Choosing operators to bound an ionization energy: one C–C π bond and one Li–C σ bond of lithium acetylide with its Li–C2–C3 angle at 125°

Lithium acetylide (C₂HLi, SMILES [Li]C#C, with its heavy atoms numbered from the left), with its Li–C2–C3 angle set to 125°. Bond lengths in Å: Li–C2 1.84; C2–C3 1.21. We keep 4 electrons in 4 localized RHF/6-31G orbitals, and freeze the other 12. Filled in the mean field: 1 = σ(Li–C2), 2 = π(C2–C3). Empty: 3 = σ*(Li–C2), 4 = π*(C2–C3).

Let a_p and b_p remove an up and a down electron from orbital p, and E_pq = a_p†a_q + b_p†b_q. Then H = Σ h_pq E_pq + ½ Σ (pq|rs) (E_pq E_rs − δ_qr E_ps) is defined by these rounded integrals, with h_pq = h_qp and (pq|rs) = (qp|rs) = (rs|pq). Any others are set to zero. That can drop small repulsion integrals, apart from their mean field, which we add to h. With that and the rounding, this H is only a model of the active space. Energies are in millihartree.
h11 = −1745, h22 = −1519, h33 = −833, h44 = −1243, h12 = −28, h13 = 238, h14 = −8, h23 = 17, h24 = −200, h34 = 3
(11|11) = 591, (11|22) = 376, (11|33) = 331, (11|44) = 430, (22|22) = 450, (22|33) = 252, (22|44) = 469, (33|33) = 243, (33|44) = 269, (44|44) = 518
(12|12) = 28, (13|13) = 60, (14|14) = 49, (23|23) = 9, (24|24) = 133, (34|34) = 10
(11|12) = 3, (11|13) = −123, (11|14) = 5, (11|23) = −4, (11|24) = 120, (11|34) = −7, (22|13) = −59, (22|23) = −8, (22|24) = −5, (33|12) = 6, (33|13) = −39, (33|14) = 7, (33|24) = 47, (33|34) = −4, (44|12) = −4, (44|13) = −83, (44|14) = −6, (44|23) = −11, (44|24) = 11
(12|14) = 34, (12|23) = −4, (12|24) = −3, (12|34) = −11, (13|23) = 4, (13|24) = −40, (13|34) = 5, (14|23) = −6, (14|24) = −7, (14|34) = −16, (23|24) = 2, (23|34) = 5, (24|34) = −7

Let E₁ be the lowest energy of this finite-basis H for 4 electrons with total spin 0 (sector 1), and E₂ that for 3 electrons with total spin 1/2 (sector 2), in the same orbitals. To bound E₂ − E₁ we need both energies from both sides. ⟨H⟩ is linear in the moments γ_pq = ⟨E_pq⟩ and Γ(pq|rs) = ⟨E_pq E_rs⟩ − δ_qr γ_ps, the spin-free one- and two-electron reduced density matrices (RDMs). As H is real, we can take the state to be real, with γ_pq = γ_qp and Γ(pq|rs) = Γ(rs|pq) = Γ(qp|sr). Minimizing ⟨H⟩ over all values of the moments that meet a chosen set of necessary conditions is a semidefinite program, and gives a lower bound (the variational 2-RDM method, or bootstrap).

Our operators are the excitations E_pq, the triplet excitations M_pq = √6 b_p†a_q, the singlet pairs S_pq = b_q a_p + b_p a_q, the triplet pairs T_pq = √6 a_q a_p, the hole pairs S† and T†, and c_p = √2 a_p and c†. The square roots only clear fractions. Averaging a state over all directions of its spin leaves γ and Γ unchanged, so we always do so, for trial states too. Then γ and Γ determine the averages of our operators' products. Normal ordering gives
⟨E_pq†E_rs⟩ = δ_pr γ_qs + Γ(qp|rs)
⟨M_pq†M_rs⟩ = 3δ_pr γ_qs − Γ(qp|rs) − 2Γ(qs|rp)
⟨S_pq†S_rs⟩ = Γ(pr|qs) + Γ(ps|qr)
⟨T_pq†T_rs⟩ = Γ(pr|qs) − Γ(ps|qr)
For holes, add 2δ_pq w_rs + 2δ_rs w_pq − δ_ps w_rq − δ_rq w_ps to each Γ(pq|rs), where w = δ − γ.

The N-representability conditions that we impose are:
- Sum rules, two for the number of electrons and one for the total spin: in sector 1, Σ γ_pp = 4, Σ_r Γ(pq|rr) = 3γ_pq and Σ_r Γ(pr|rq) = 0, and in sector 2, Σ γ_pp = 3, Σ_r Γ(pq|rr) = 2γ_pq and Σ Γ(pq|qp) = 0.
- Box bounds: 0 ≤ γ_pp ≤ 2, 0 ≤ Γ(pp|qq) ≤ 4, and any other γ is within ±1 and Γ within ±2.
- ⟨A†A⟩ ≥ 0 for each single operator A above.
- The square O†O has ⟨O†O⟩ ≥ 0 for every real combination O of the operators in a chosen basis, so that their moment matrix ⟨A†B⟩ is positive semidefinite. It has a block for each type of operator, and the constant 1 counts as type E. Complete blocks give the P (S, T), Q (S†, T†) and G (E, M) conditions.

This H is small enough to diagonalize, so we do that first. To make a trial state for each sector, we take the main kets of its exact lowest state, and optimize and round their amplitudes. Each trial state, which we don't normalize, gives an upper bound. In its kets, pq creates the singlet pair a_p†b_q† + a_q†b_p†, pp creates a_p†b_p†, and a lone p creates a_p†.
ψ₁ = 200|11 22⟩ − 31|11 44⟩ − 12|22 33⟩ + 8|13 24⟩ − 8|22 44⟩ − 3|12 44⟩ + 3|13 22⟩ + 3|14 23⟩ + 3|33 44⟩ − |11 34⟩ − |13 44⟩ − |24 33⟩
Its energy is U₁ ≈ −4070.592, and its correlation energy, counted from its first ket, is 32. The orbitals hold 1.98, 1.95, 0.01 and 0.06 electrons.

ψ₂ = 200|11 2⟩ − 110|22 1⟩ − 25|24 1⟩ − 18|13 2⟩ + 17|22 3⟩ − 14|14 2⟩ + 14|22 4⟩ + 13|44 1⟩ − 12|44 2⟩ + 7|13 4⟩ − 6|11 4⟩ − 5|33 2⟩ − 3|44 3⟩ − 2|23 4⟩
Its energy is U₂ ≈ −3727.954. The orbitals hold 1.72, 1.22, 0.02 and 0.04 electrons. We also solve each sector with complete blocks beforehand, and use those bounds and the exact energies to decide when to stop.

Each sector's gap is its U minus its lower bound, a gain is a rise of that bound, and the window on E₂ − E₁ is the sum of the two gaps. We use one basis for both sectors. We start from 41 operators, and add 3 by a quick search in sector 1 that, after each solve, takes the candidate with the highest estimated gain per operator. That gives this basis:
Complete blocks: c, c†
Block E: 1, E11, E13, E22, E24, E31, E33, E42, E44
Block M: all but M12, M21, M32, M34 and M41
Block S: all but S12, S14, S23 and S34
Block S†: all but S12†, S14†, S23† and S34†
Block T: T13, T24
Block T†: T13†, T24†
The bounds are then −4134.6 and −3798.3.

At each step we look for single operators or groups of up to three that would rule out either sector's minimizer, and shortlist them by cheap estimates that use the trial states. We try each candidate by solving both sectors again, and keep the one that narrows the window most per operator. Those that we show or work through are picked afterwards: the winner, the best for each sector alone, and a sample that favours the better ones. We give each with the lowest eigenvalue that its block would have at each sector's minimizer. It can gain only where that is negative. Choices are made before rounding, and ties or very near ties are broken arbitrarily. Gains, losses and computed bounds follow from the rounded gaps, so a very small gain or loss shows as zero. Moments, matrix entries, weights and other diagnostics are each rounded from unrounded values, so they can disagree in the last digits, or show as zero when small. Numbers are computed in floating point unless they are called proved. Proved bounds are rounded outwards, and their differences come from the printed numbers. By the minimizer we mean the optimal moments, taken near their analytic centre if they aren't unique.

The dual solution is a certificate: it writes ⟨H⟩ as the bound plus nonnegative terms, such as weighted squares. A term's slack is its value in ψ, so the slacks add up to the gap and show where the bound, or ψ, falls short. In a tight certificate, an operator's square can therefore have a large weight only if the operator nearly annihilates ψ. A certificate's split into squares isn't unique, so squares that we quote in different places can come from different splits.

Step 1. The gaps are 64.0 and 70.3. We try 16 candidates, and show 5.
Sector 2. Slack in each block or other part of the certificate, leaving out any that rounds to zero: box bounds 46, E 4, M 13, S 2, S† 2, c† 3.
The minimizer in sector 1 has Γ(13|32) = −2 (0.00 in ψ₁; coefficient 8 in ⟨H⟩, counting every term with this moment), Γ(12|33) = 0.99 (0.00 in ψ₁; coefficient 12 in ⟨H⟩), Γ(11|33) = 0.00, Γ(13|31) = 0.00, Γ(22|33) = 0.01 and Γ(23|32) = −0.01. For O = T13 − T23,
⟨O†O⟩ = [Γ(11|33) − Γ(13|31)] + [Γ(22|33) − Γ(23|32)] − 2[Γ(12|33) − Γ(13|32)] = 0.00 + 0.02 − 5.98 = −5.96, against 0.03 in ψ₁.
add | eigenvalue in sector 1 | in sector 2 | gain in sector 1 | in sector 2
E23 | −2.2 | −2.1 | 27.4 | 11.3
M12 | −11 | −10 | 51.5 | 47.2
S23† | −1.1 | −1.0 | 25.8 | 10.9
T23 | −3.0 | −3.0 | 25.1 | 10.1
T23† | −2.8 | 0.10 | 23.1 | 0.0
We keep M12, which moves an electron from π(C2–C3) to σ(Li–C2) and flips its spin. Since M12 puts an electron into the nearly full σ(Li–C2), it nearly annihilates ψ₁, and its square averages to only 0.035 there. The new certificate in sector 1 has M12 in the square of M43 + 0.86 M12 + 0.47 M23 + 0.07 M24 + …, with weight 16, and its cross terms with M12 supply all of the coefficient −6 of Γ(12|42) in ⟨H⟩.

Step 2. The gaps are 12.49 and 23.08. We try 26 candidates, and show 9.
Sector 1. Terms with most slack, taking at most one from each block: the square of M14 + 0.78 M13 + 0.4 M43 + 0.38 M24 + … with weight 18 has 4.1; the square of E24 − 0.49 E13 − 0.38 E22 + 0.42 + … with weight 161 has 1.4.
The minimizer in sector 2 has Γ(11|12) = 0.61 (0.40 in ψ₂; coefficient 6 in ⟨H⟩), γ11 = 1.59 (1.72 in ψ₂), Γ(11|11) = 1.24, Γ(11|22) = 1.86 and Γ(12|21) = −0.97. For O = M11 + 0.8 M21,
⟨O†O⟩ = [3γ11 − 3Γ(11|11)] + 0.64[3γ11 − 2Γ(11|22) − Γ(12|21)] − 4.8Γ(11|12) = 1.05 + 1.29 − 2.93 = −0.59, against 0.29 in ψ₂.
add | eigenvalue 1 | eigenvalue 2 | gain 1 | gain 2
E12 | −0.061 | −0.23 | 1.72 | 1.93
E12, E34 | −0.12 | −0.28 | 5.70 | 4.41
E34 | −0.033 | −0.17 | 0.88 | 1.83
E41 | −0.030 | −0.030 | 2.73 | 1.05
M21 | −0.22 | −0.68 | 3.30 | 6.54
M41 | −0.20 | −0.31 | 3.97 | 3.65
S12 | −0.12 | −0.58 | 2.21 | 5.94
S14 | −0.058 | −0.40 | 1.57 | 1.77
S12†, S34† | −0.14 | −0.34 | 5.58 | 2.74
We keep M21, which moves an electron from σ(Li–C2) to π(C2–C3) and flips its spin. The operator M21 + 1.8 M11 puts an electron into the combination of orbitals φ2 + 1.8φ1 (where φ_p is orbital p), which already holds 1.95 electrons. So its square averages to only 0.42 in ψ₂, against 2.2 for M21 alone. The new certificate in sector 2 has M21 in the square of M44 − 0.52 M11 + 0.42 M14 − 0.38 M21 + 0.34 M22 + …, with weight 24, and its cross terms with M21 supply −18 of the coefficient −56 of γ12 in ⟨H⟩.

Step 3. The gaps are 9.19 and 16.54. We try 24 candidates, and show 8.
Sector 1. Slack by part: E 1.9, M 6.2, S 0.2, S† 0.9.
Sector 1. The off-diagonal moments that lower the minimizer's energy most, relative to ψ₁, are Γ(11|13) = 0.056 (0.030 in ψ₁; coefficient −246 in ⟨H⟩), γ24 = 0.014 (0.002 in ψ₁; coefficient −400 in ⟨H⟩), Γ(13|24) = 0.18 (0.13 in ψ₁; coefficient −80 in ⟨H⟩) and Γ(13|22) = 0.087 (0.054 in ψ₁; coefficient −118 in ⟨H⟩).
Sector 2. Terms with most slack: the square of M24 − 0.45 M43 − 0.4 M14 − 0.27 M11 + … with weight 32 has 4.8; the square of E13 − 0.47 E24 − 0.36 E11 + 1.04 + … with weight 148 has 2.4; the square of S44 − 0.67 S24 + 0.35 S22 + 0.3 S33 + … with weight 47 has 1.3.
The minimizer in sector 1 has Γ(23|44) = 0.024 (0.000 in ψ₁; coefficient −22 in ⟨H⟩) and Γ(14|33) = −0.022 (0.000 in ψ₁; coefficient 14 in ⟨H⟩). For A = S24, B = S34 and C = S13,
⟨A†A⟩ = Γ(22|44) + Γ(24|42) = 0.008
⟨A†B⟩ = Γ(23|44) + Γ(24|43) = 0.021, ⟨B†B⟩ = Γ(33|44) + Γ(34|43) = 0.020
⟨A†C⟩ = Γ(12|34) + Γ(14|32) = 0.004, ⟨B†C⟩ = Γ(13|34) + Γ(14|33) = −0.016, ⟨C†C⟩ = Γ(11|33) + Γ(13|31) = 0.008
So O = A − B − 0.8C has ⟨O†O⟩ = −0.041, against 0.016 in ψ₁.
add | eigenvalue 1 | eigenvalue 2 | gain 1 | gain 2
E14 | −0.026 | −0.055 | 0.81 | 0.29
M34 | −0.24 | −0.51 | 0.80 | 1.95
M41 | −0.12 | −0.22 | 2.39 | 3.32
S12 | −0.068 | −0.33 | 1.24 | 3.03
S14 | −0.17 | −0.39 | 0.89 | 2.33
S34 | −0.023 | −0.047 | 0.72 | 0.52
T12 | −0.011 | −0.069 | 0.20 | 0.45
T14†, T23†, T34† | −0.043 | −0.022 | 1.21 | 0.01
We keep M41, which moves an electron from σ(Li–C2) to π*(C2–C3) and flips its spin. To see why M43 and M41 go together, note that M43|13 2⟩ = M41|11 2⟩. These kets have amplitudes −18 and 200 in ψ₂, so they cancel in M43 + 0.09 M41. Its square averages to 0.010 in ψ₂, against 0.057 for M43 alone. The new certificate in sector 2 has M41 in the square of M23 + 0.92 M43 − 0.5 M14 + 0.2 M41 + …, with weight 23, and its cross terms with M41 supply 14 of the coefficient 49 of Γ(14|14) in ⟨H⟩.

Step 4. The gaps are 6.80 and 13.22. We try 22 candidates, and show 5.
The minimizer in sector 2 has Γ(13|43) = −0.09 (0.00 in ψ₂; coefficient 10 in ⟨H⟩), Γ(11|44) = 0.05, Γ(14|41) = −0.05 and Γ(33|33) = 0.01. For O = S14 + 0.9 S33,
⟨O†O⟩ = [Γ(11|44) + Γ(14|41)] + 1.62Γ(33|33) + 3.6Γ(13|43) = 0.00 + 0.02 − 0.32 = −0.30, against 0.007 in ψ₂.
add | eigenvalue 1 | eigenvalue 2 | gain 1 | gain 2
E23 | −0.011 | −0.058 | 0.38 | 0.52
M34 | −0.25 | −0.21 | 0.91 | 1.06
S12 | −0.015 | −0.21 | 0.37 | 3.61
S14 | −0.17 | −0.18 | 0.65 | 1.08
T23† | −0.011 | 0.18 | 0.32 | 0.00
We keep S12, which takes a singlet pair from σ(Li–C2) and π(C2–C3). Note that S22|22 1⟩ = −2 S12|11 2⟩. These kets have amplitudes −110 and 200 in ψ₂, so they cancel in S22 − 1.1 S12. Its square averages to 0.28 in ψ₂, against 0.92 for S22 alone. The new certificate in sector 2 has S12 in the square of S44 − 0.6 S13 + 0.46 S24 − 0.43 S12 + 0.39 S22 + …, with weight 22.

Step 5. The gaps are 6.43 and 9.61. We try 26 candidates, and show 9.
Sector 2. Slack by part: single operators 0.4, E 2.0, M 5.9, S 0.6, S† 0.5, T 0.2.
Sector 2. Terms with most slack: the square of M44 + 0.9 M24 − 0.64 M33 − 0.55 M11 + … with weight 16 has 2.1; the square of E13 − 0.25 E24 − 0.14 E42 + 0.33 + … with weight 178 has 1.7; the square of S11† − 0.3 S13† + 0.2 S24† + 0.08 S44† + … with weight 61 has 0.5.
Sector 2. Off the diagonal, the energy is lowered most by Γ(13|24) = 0.14 (0.05 in ψ₂; coefficient −80 in ⟨H⟩), Γ(11|24) = −0.012 (0.015 in ψ₂; coefficient 240 in ⟨H⟩), Γ(24|24) = −0.077 (−0.054 in ψ₂; coefficient 133 in ⟨H⟩) and Γ(14|14) = −0.15 (−0.09 in ψ₂; coefficient 49 in ⟨H⟩).
The minimizer in sector 2 has Γ(23|24) = −0.066 (0.01 in ψ₂; coefficient 4 in ⟨H⟩), Γ(13|24) = 0.14 (0.05 in ψ₂; coefficient −80 in ⟨H⟩), Γ(11|22) = 1.92, Γ(12|21) = −0.98, Γ(12|22) = 0.40, Γ(14|23) = −0.02, Γ(22|22) = 0.51, Γ(33|44) = 0.01 and Γ(34|43) = −0.01. For O = S34 − 0.4 S12 + 0.4 S22,
⟨O†O⟩ = [Γ(33|44) + Γ(34|43)] + 0.16[Γ(11|22) + Γ(12|21)] + 0.32Γ(22|22) − 0.8[Γ(13|24) + Γ(14|23)] + 1.6Γ(23|24) − 0.64Γ(12|22) = 0.000 + 0.150 + 0.163 − 0.096 − 0.106 − 0.256 = −0.145, against 0.037 in ψ₂.
add | eigenvalue 1 | eigenvalue 2 | gain 1 | gain 2
E12 | −0.0041 | −0.020 | 0.18 | 0.11
E14 | −0.014 | −0.0029 | 0.39 | 0.02
M32 | −0.048 | −0.073 | 0.74 | 1.21
S14 | −0.19 | −0.15 | 0.92 | 1.20
S34 | −0.032 | −0.15 | 1.46 | 1.21
S12†, S34† | −0.028 | −0.044 | 1.27 | 0.63
S34† | −0.013 | −0.00022 | 0.27 | 0.01
T12 | −0.0048 | −0.043 | 0.08 | 1.06
T14† | −0.025 | 0.14 | 0.34 | 0.00
We keep S34, which takes a singlet pair from σ*(Li–C2) and π*(C2–C3). Note that S34|13 24⟩ = S12|11 22⟩ and S34|14 23⟩ = S12|11 22⟩. In ψ₁, |13 24⟩, |14 23⟩ and |11 22⟩ have amplitudes 8, 3 and 200, so they cancel in S34 − 0.055 S12. Its square averages to 0.00049 in ψ₁, against 0.0065 for S34 alone. The new certificate in sector 1 has S34 in the square of S34 + 0.17 S13 − 0.11 S24 − 0.09 S12 + …, with weight 91, and its cross terms with S34 supply −17 of the coefficient −80 of Γ(13|24) in ⟨H⟩.

Step 6. The gaps are 4.97 and 8.40. We try 25 candidates, and show 9.
The minimizer in sector 1 has Γ(13|43) = −0.071 (0.00 in ψ₁; coefficient 10 in ⟨H⟩), γ33 = 0.024, γ44 = 0.06, Γ(11|33) = 0.00, Γ(13|31) = 0.00, Γ(33|44) = 0.03 and Γ(34|43) = −0.01. For O = M13 − 0.8 M34,
⟨O†O⟩ = [3γ33 − 2Γ(11|33) − Γ(13|31)] + 0.64[3γ44 − 2Γ(33|44) − Γ(34|43)] + 4.8Γ(13|43) = 0.07 + 0.08 − 0.34 = −0.19, against 0.12 in ψ₁.
add | eigenvalue 1 | eigenvalue 2 | gain 1 | gain 2
E23 | −0.0024 | −0.055 | 0.04 | 0.64
E34 | −0.051 | −0.020 | 0.55 | 0.12
M34 | −0.16 | −0.065 | 0.79 | 0.38
S14 | −0.12 | −0.064 | 0.52 | 1.15
S14† | −0.016 | −0.0011 | 0.27 | 0.01
T12 | −0.0049 | −0.044 | 0.09 | 1.13
T12, T14, T23 | −0.031 | −0.10 | 0.49 | 1.72
T23 | −0.0021 | −0.075 | 0.00 | 0.67
T14†, T23† | −0.024 | 0.12 | 0.25 | 0.00
We keep S14, which takes a singlet pair from σ(Li–C2) and π*(C2–C3). Since S14 takes an electron from the nearly empty π*(C2–C3), it nearly annihilates ψ₂, and its square averages to only 0.0048 there. The new certificate in sector 2 has S14 in the square of S14 + 0.3 S44 − 0.22 S34 + 0.11 S12 + …, with weight 97, and its cross terms with S14 supply 22 of the coefficient 68 of Γ(12|41) in ⟨H⟩.

Step 7. The gaps are 4.45 and 7.25. We try 25 candidates, and show 8.
The minimizer in sector 1 has Γ(12|43) = 0.052 (0.023 in ψ₁; coefficient −22 in ⟨H⟩) and γ44 = 0.062 (0.056 in ψ₁). For A = T14† and B = T23†,
⟨A†A⟩ = 6 − 3γ11 − 3γ44 + Γ(11|44) − Γ(14|41) = 0.028
⟨A†B⟩ = Γ(12|43) − Γ(13|42) = 0.089, ⟨B†B⟩ = 6 − 3γ22 − 3γ33 + Γ(22|33) − Γ(23|32) = 0.14
So O = A − 0.5B has ⟨O†O⟩ = −0.026, against 0.019 in ψ₁.
add | eigenvalue 1 | eigenvalue 2 | gain 1 | gain 2
E12 | −0.00030 | −0.048 | 0.01 | 0.22
E21, E43 | −0.028 | −0.0078 | 1.16 | 0.21
E32 | −0.0028 | −0.00035 | 0.27 | 0.04
S23 | −0.0052 | −0.025 | 0.12 | 0.83
S12† | −0.0018 | −0.081 | 0.03 | 1.26
T14, T23 | −0.022 | −0.088 | 0.46 | 1.06
T34 | −0.0012 | −0.017 | 0.02 | 0.17
T14†, T23† | −0.022 | 0.092 | 0.46 | 0.00
We keep S12†, which puts a singlet pair into σ(Li–C2) and π(C2–C3). Note that S12†|24 1⟩ = −S24†|11 2⟩ and S12†|14 2⟩ = −S24†|11 2⟩. In ψ₂, |24 1⟩, |14 2⟩ and |11 2⟩ have amplitudes −25, −14 and 200, so they cancel in S12† − 0.2 S24†. Its square averages to 0.013 in ψ₂, against 0.042 for S12† alone. The new certificate in sector 2 has S12† in the square of S12† − 0.18 S24† + 0.14 S11† + 0.11 S22† + …, with weight 50, and its cross terms with S12† supply −49 of the coefficient −56 of γ12 in ⟨H⟩.

Step 8. The gaps are 4.42 and 5.99. We try 26 candidates, and show 9.
Sector 1. Slack by part: E 1.14, M 1.82, S 1.06, S† 0.34, T 0.03, T† 0.03.
Sector 1. Terms with most slack: the square of E24 − 0.53 E22 − 0.48 E44 + 0.84 + … with weight 181 has 0.8; the square of M12 − 0.74 M11 − 0.59 M43 − 0.44 M33 + … with weight 22 has 0.7; the square of S34 + 0.54 S44 − 0.31 S33 − 0.18 S13 + … with weight 53 has 0.7.
Sector 2. Terms with most slack: the square of M24 − 0.99 M44 − 0.39 M11 − 0.25 M23 + … with weight 18 has 1.3; the square of E13 − 0.3 E24 − 0.12 E42 + 0.18 + … with weight 198 has 1.1; the square of S14 + 0.35 S44 − 0.32 S24 − 0.25 S34 + … with weight 93 has 0.5.
The minimizer in sector 1 has γ33 = 0.023 (0.013 in ψ₁). For A = E33, B = E11, C = E34 and D = 1,
⟨A†A⟩ = γ33 + Γ(33|33) = 0.03775
⟨A†B⟩ = Γ(11|33) = 0.00493, ⟨B†B⟩ = γ11 + Γ(11|11) = 3.94776
⟨A†C⟩ = γ34 + Γ(33|34) = 0.0105, ⟨B†C⟩ = Γ(11|34) = 0.0207, ⟨C†C⟩ = γ44 + Γ(34|43) = 0.053
⟨A†D⟩ = γ33 = 0.02274, ⟨B†D⟩ = γ11 = 1.97604, ⟨C†D⟩ = γ34 = 0.0119, ⟨D†D⟩ = 1
So O = A + 0.9B − 0.1C − 1.8D has ⟨O†O⟩ = −0.00094, against 0.0058 in ψ₁.
add | eigenvalue 1 | eigenvalue 2 | gain 1 | gain 2
E14 | −0.0031 | −0.0056 | 0.04 | 0.18
E21, E43 | −0.028 | −0.010 | 1.16 | 0.26
E34 | −0.0019 | −0.000058 | 0.08 | 0.01
E41 | −0.0015 | −0.0012 | 0.18 | 0.09
M32 | −0.025 | −0.048 | 0.30 | 0.94
S23 | −0.0052 | −0.030 | 0.12 | 1.12
S14†, S23†, S34† | −0.014 | −0.034 | 0.60 | 0.96
S14†, S34† | −0.013 | −0.024 | 0.54 | 0.76
T14 | −0.0067 | −0.015 | 0.12 | 0.11
We keep M32, which moves an electron from π(C2–C3) to σ*(Li–C2) and flips its spin.

Step 9. The gaps are 4.12 and 5.05. We try 26 candidates, and show 9.
The minimizer in sector 1 has Γ(11|34) = 0.013 (0.005 in ψ₁; coefficient −14 in ⟨H⟩) and Γ(12|34) = 0.0023 (0.0045 in ψ₁; coefficient −22 in ⟨H⟩). For A = T13, B = T24 and C = T14,
⟨A†A⟩ = Γ(11|33) − Γ(13|31) = 0
⟨A†B⟩ = Γ(12|34) − Γ(14|32) = 0.0002, ⟨B†B⟩ = Γ(22|44) − Γ(24|42) = 0.005
⟨A†C⟩ = Γ(11|34) − Γ(13|41) = 0.017, ⟨B†C⟩ = Γ(12|44) − Γ(14|42) = 0.024, ⟨C†C⟩ = Γ(11|44) − Γ(14|41) = 0.13
So O = A + 0.6B − 0.2C has ⟨O†O⟩ = −0.0053, against 0.010 in ψ₁.
add | eigenvalue 1 | eigenvalue 2 | gain 1 | gain 2
E12, E34 | −0.024 | −0.0069 | 0.95 | 0.10
E21, E43 | −0.026 | −0.0010 | 1.14 | 0.03
S23 | −0.0041 | −0.019 | 0.06 | 0.73
S23† | −0.00021 | −0.017 | 0.01 | 0.24
T14 | −0.0037 | −0.010 | 0.05 | 0.02
T14, T23 | −0.025 | −0.032 | 0.55 | 0.31
T34 | −0.000018 | −0.013 | 0.00 | 0.09
T14†, T23† | −0.025 | 0.14 | 0.55 | 0.00
T23† | −0.0037 | 0.18 | 0.05 | 0.00
We keep S23, which takes a singlet pair from π(C2–C3) and σ*(Li–C2). Note that S23|22 3⟩ = −0.5 S11|11 2⟩. These kets have amplitudes 17 and 200 in ψ₂, so they cancel in S23 + 0.043 S11. Its square averages to 0.0068 in ψ₂, against 0.012 for S23 alone. The new certificate in sector 2 has S23 in the square of S23 + 0.32 S13 + 0.28 S14 + 0.09 S34 + 0.07 S11 + …, with weight 45, and its cross terms with S23 supply 8.1 of the coefficient 10 of Γ(23|34) in ⟨H⟩.

Step 10. The gaps are 4.06 and 4.32. We try 25 candidates, and show 9.
Sector 2. Slack by part: E 1.19, M 1.74, S 0.58, S† 0.80, T 0.01.
The minimizer in sector 1 has Γ(12|43) = 0.048 (0.023 in ψ₁; coefficient −22 in ⟨H⟩), Γ(34|43) = −0.011 (0.001 in ψ₁; coefficient 10 in ⟨H⟩), γ11 = 1.976, γ33 = 0.022 and Γ(12|21) = −1.929. For O = E43 − 0.7 E21,
⟨O†O⟩ = [γ33 + Γ(34|43)] + 0.49[γ11 + Γ(12|21)] − 1.4Γ(12|43) = 0.011 + 0.023 − 0.067 = −0.033, against 0.0076 in ψ₁.
add | eigenvalue 1 | eigenvalue 2 | gain 1 | gain 2
E21 | −0.0018 | −0.0044 | 0.08 | 0.10
E21, E43 | −0.024 | −0.0052 | 1.16 | 0.15
E32 | −0.0012 | −0.000067 | 0.15 | 0.01
M34 | −0.0092 | −0.0028 | 0.19 | 0.04
T12 | −0.0019 | −0.022 | 0.06 | 0.34
T12, T23, T34 | −0.0029 | −0.034 | 0.06 | 0.96
T14, T23 | −0.024 | −0.028 | 0.51 | 0.53
T23† | −0.0045 | 0.16 | 0.05 | 0.00
T34† | −0.0019 | 0.80 | 0.06 | 0.00
We keep E21 and E43.

Step 11. The gaps are 2.898 and 4.17. We try 24 candidates, and show 8.
The minimizer in sector 1 has Γ(14|41) = −0.057 (−0.051 in ψ₁; coefficient 49 in ⟨H⟩) and γ34 = 0.007 (0.003 in ψ₁; coefficient 6 in ⟨H⟩). For A = E14, B = E13, C = E24 and D = E41,
⟨A†A⟩ = γ44 + Γ(14|41) = 0.0033
⟨A†B⟩ = γ34 + Γ(13|41) = 0.0060, ⟨B†B⟩ = γ33 + Γ(13|31) = 0.025
⟨A†C⟩ = Γ(14|42) = −0.0041, ⟨B†C⟩ = Γ(13|42) = −0.036, ⟨C†C⟩ = γ44 + Γ(24|42) = 0.063
⟨A†D⟩ = Γ(14|14) = −0.091, ⟨B†D⟩ = Γ(13|14) = −0.003, ⟨C†D⟩ = Γ(14|24) = 0.03, ⟨D†D⟩ = γ11 + Γ(14|41) = 1.92
So O = A − 0.5B − 0.2C + 0.05D has ⟨O†O⟩ = −0.0042, against 0.0021 in ψ₁.
add | eigenvalue 1 | eigenvalue 2 | gain 1 | gain 2
E12, E14 | −0.0025 | −0.012 | 0.175 | 0.31
E14, E41 | −0.0052 | −0.0055 | 0.314 | 0.19
E23 | −0.0041 | −0.0044 | 0.083 | 0.12
M34 | −0.0083 | −0.0027 | 0.206 | 0.05
S23† | −0.000059 | −0.013 | 0.002 | 0.35
T12, T14, T23 | −0.0027 | −0.033 | 0.055 | 0.95
T14 | −0.0010 | −0.0061 | 0.017 | 0.02
T23 | −0.00038 | −0.011 | 0.004 | 0.06
We keep S23†, which puts a singlet pair into π(C2–C3) and σ*(Li–C2). The new certificate in sector 2 has S23† in the square of S12† + 0.29 S22† − 0.23 S24† − 0.15 S23† + …, with weight 45, and its cross terms with S23† supply −7.9 of the coefficient −16 of Γ(22|23) in ⟨H⟩.

Step 12. The gaps are 2.896 and 3.82. We try 24 candidates, and show 8.
The minimizer in sector 2 has Γ(24|42) = 0.010 (0.000 in ψ₂; coefficient 133 in ⟨H⟩), Γ(22|44) = 0.021 (0.030 in ψ₂), Γ(22|33) = 0.024, Γ(22|34) = 0.011, Γ(23|32) = −0.013 and Γ(23|42) = −0.018. For O = T24 − 0.6 T23,
⟨O†O⟩ = [Γ(22|44) − Γ(24|42)] + 0.36[Γ(22|33) − Γ(23|32)] − 1.2[Γ(22|34) − Γ(23|42)] = 0.0110 + 0.0133 − 0.0348 = −0.0105, against 0.011 in ψ₂.
add | eigenvalue 1 | eigenvalue 2 | gain 1 | gain 2
E12 | −0.0014 | −0.0061 | 0.093 | 0.06
E14, E23 | −0.0067 | −0.010 | 0.185 | 0.44
E14, E23, E41 | −0.0086 | −0.012 | 0.379 | 0.65
E41 | −0.0012 | −0.0017 | 0.078 | 0.01
M34 | −0.0084 | −0.0041 | 0.209 | 0.07
T14, T23 | −0.0011 | −0.032 | 0.017 | 0.51
T23 | −0.00031 | −0.010 | 0.003 | 0.09
T14† | −0.00031 | 0.13 | 0.003 | 0.00
We keep E14, E23 and E41. The new certificate in sector 2 has E41 in the square of E43 + 0.43 E23 + 0.35 E24 + 0.12 E41 + …, with weight 37.

Step 13. The gaps are 2.517 and 3.17. We try 19 candidates, and show 9.
Sector 2. Slack by part: E 1.02, M 0.85, S 0.49, S† 0.81.
Sector 2. Terms with most slack: the square of E13 − 0.27 E24 − 0.16 E43 − 0.11 E14 + … with weight 190 has 0.7; the square of M24 + 0.79 M14 − 0.58 M44 − 0.37 M23 + … with weight 25 has 0.6; the square of S22† − 0.47 S11† − 0.36 S12† + 0.11 S13† + … with weight 20 has 0.42.
The minimizer in sector 1 has Γ(11|34) = 0.012 (0.005 in ψ₁; coefficient −14 in ⟨H⟩) and Γ(13|41) = −0.0041 (−0.0012 in ψ₁; coefficient 0 in ⟨H⟩). For A = T13 and B = T14,
⟨A†A⟩ = Γ(11|33) − Γ(13|31) = 0.0006
⟨A†B⟩ = Γ(11|34) − Γ(13|41) = 0.0164, ⟨B†B⟩ = Γ(11|44) − Γ(14|41) = 0.15
So O = A − 0.1B has ⟨O†O⟩ = −0.0012, against 0.0018 in ψ₁.
add | eigenvalue 1 | eigenvalue 2 | gain 1 | gain 2
E12 | −0.0020 | −0.0042 | 0.124 | 0.03
E34 | −0.0011 | −0.0014 | 0.045 | 0.06
M34 | −0.013 | −0.0060 | 0.421 | 0.03
S14†, S34† | −0.0032 | −0.0073 | 0.109 | 0.27
S34† | −0.00037 | −0.0028 | 0.002 | 0.14
T14 | −0.0012 | −0.0018 | 0.027 | 0.02
T14, T23 | −0.0045 | −0.019 | 0.082 | 0.45
T23 | −0.00041 | −0.0012 | 0.010 | 0.02
T14† | −0.00041 | 0.14 | 0.010 | 0.00
We keep M34, which moves an electron from π*(C2–C3) to σ*(Li–C2) and flips its spin.

With 16 operators added, the gaps are 2.096 and 3.14. We stop here to keep the program small. Complete blocks would leave 1.674 and 2.073.

The sum-of-squares certificate for the conditions that we chose, rounded to rational numbers and verified in exact arithmetic, proves E₁ ≥ −4072.688. These are some of its main squares:
weight | operator | slack
206 | E24 − 0.32 E13 + 0.18 E42 − 0.14 E22 + … | 0.30
110 | E13 − 0.46 E44 − 0.41 E22 + 1.04 + … | 0.15
73 | S11† − 0.26 S13† + 0.23 S22† + 0.22 S12† + … | 0.10
62 | S44 + 0.16 S22 + 0.12 S33 + 0.06 S34 + … | 0.08

The sum-of-squares certificate for the conditions that we chose, rounded to rational numbers and verified in exact arithmetic, proves E₂ ≥ −3731.10. These are some of its main squares:
weight | operator | slack
207 | E13 − 0.21 E24 + 0.13 E22 − 0.12 E14 + … | 0.65
161 | S24 − 0.32 S44 − 0.23 S22 + 0.11 S14 + … | 0.11
77 | S11† − 0.27 S13† + 0.18 S24† − 0.13 S12† + … | 0.25
30 | M24 + 0.79 M14 − 0.39 M44 + 0.37 M13 + … | 0.49

With the trial states, we have proved −4072.69 ≤ E₁ ≤ −4070.59 and −3731.10 ≤ E₂ ≤ −3727.95, and so 339.49 ≤ E₂ − E₁ ≤ 344.74. In particular, sector 1 is the lower. This holds for this rounded H, and is not a bound for the real molecule. Our earlier diagonalization gave E₂ − E₁ ≈ 342.57.